Two-mode Dicke model of 10 qubits with a diamagnetic term

N = 10 qubits with Pauli matrices X, Y, Z couple to two untruncated modes through q = a + a†, q′ = b + b† and y = ΣXᵢ/√N. In units of a's quantum,
H = a†a + 2.25b†b + 2ΣZᵢ + 0.1q² + 0.3qy + 0.3q′y.
Enclose the ground energy E over all spin sectors, and ⟨q²⟩.

Bounds and percentage ranges are rounded outwards (lower ends down, upper ends up), and product states' energies are rounded up. Gaps and percentage errors come from the printed numbers.

With |A|² = A†A, a†a = |a − a†|²/4 + q²/4 − 1/2, so the commuting coordinates x = (q, q′, y) have the potential xᵀKx/4, with K = [1.4, 0, 0.6; 0, 2.25, 0.6; 0.6, 0.6, 0]. The qubits' splitting is Δ = 4. If their total spin were an oscillator (Holstein–Primakoff), the squared frequencies would be the eigenvalues of diag(1, 2.25, 4)(K + diag(0, 0, 4)), so z³ − 22.4625z² + 105.8075z − 101.574 = 0 and z ≈ 1.30, 4.78, 16.4. The unrounded roots estimate E as (Σ√z − 7.25)/2 − 20 ≈ −19.938400. A product state with ⟨X⟩ = 0, and each mode in its best Gaussian state, gives E ≤ −19.908392. Ritz's method on 19470 permutation-symmetric states about it gives E ≤ −19.938342, a gain of C ≈ 0.0300.

From below, subtract |A|²/4 for one operator A on each mode and each qubit, as if the ground state were a Gaussian in x.
For a: A = (a − a†) + 1.159q − 0.013q′ + 0.117y. Its commutator leaves (1.159 − 1)/2 = 0.0795.
For b: A = 1.5(b − b†) − 0.02q + 1.487q′ + 0.145y. Its commutator leaves (2.2305 − 2.25)/2 = −0.00975.
For a qubit: A = −icY + 2.003(X − y/√10) + (0.234q + 0.193q′ + 1.993y)/√10. Its own X has the weight 2.003 + (1.993 − 2.003)/10 = 2.002, so c = 4/2.002 ≈ 1.998002 makes the commutator supply 2Z. In the sum over the group, Σ(X − y/√N)² = N − y² and its cross terms cancel, so the group costs 10(c² + 2.003²)/4 ≤ 20.010053.
Let W's rows be the linear forms in x that end each A. What is left of K is
K + diag(0, 0, 2.003²) − WᵀW = [0.001563, −0.000355, 0.000935; −0.000355, 0.001413, 0.001257; 0.000935, 0.001257, 0.005246].
That is positive semidefinite, with the nonzero pivots 0.0016, 0.0013, 0.0031, so E ≥ 0.0795 − 0.00975 − 20.010053 = −19.940303.

With more digits, and with parts of W left out:
restriction | lower bound | gap/C | time
no x in the modes' A (adiabatic) | −21.626 | 56 | 10 ms
W diagonal | −20.538 | 20 | 10 ms
no q or q′ in the qubits' A | −20.016 | 2.6 | 10 ms
no y in the modes' A | −19.951 | 0.42 | 20 ms
no restriction | −19.938368 | 8.7e-4 | 20 ms
The oscillator estimate is too low by 0.10% to 0.20% of C.

Re-optimized squares give H + 0.01q² ≥ −19.929702 and H − 0.01q² ≥ −19.947168. Subtracting E ≤ −19.938342 and dividing shows 0.864 ≤ ⟨q²⟩ ≤ 0.8826 in the ground state, where a's vacuum has 1.

With one thing changed, and C taken afresh in each row:
change | product state's energy (⟨X⟩ = 0) | oscillator estimate | E | gap/C
mode–qubit couplings × 0.25 | −19.9083920 | −19.9102127 | [−19.9102137, −19.9102124] | 7.1e-4
× 0.5 | −19.9083920 | −19.9157167 | [−19.9157158, −19.9157134] | 3.3e-4
× 0.75 | −19.9083920 | −19.9250348 | [−19.9250262, −19.9250174] | 5.3e-4
× 1.5 | −19.90839 | −19.97891 | [−19.97871, −19.97855] | 0.0023
× 2 | −19.90839 | −20.04294 | [−20.04210, −20.04141] | 0.0052
each N × 4 | −79.9083920 | −79.9384004 | [−79.9383938, −79.9383857] | 2.7e-4
each N × 20 | −399.9083920 | −399.9384004 | [−399.9384020, −399.9383974] | 1.5e-4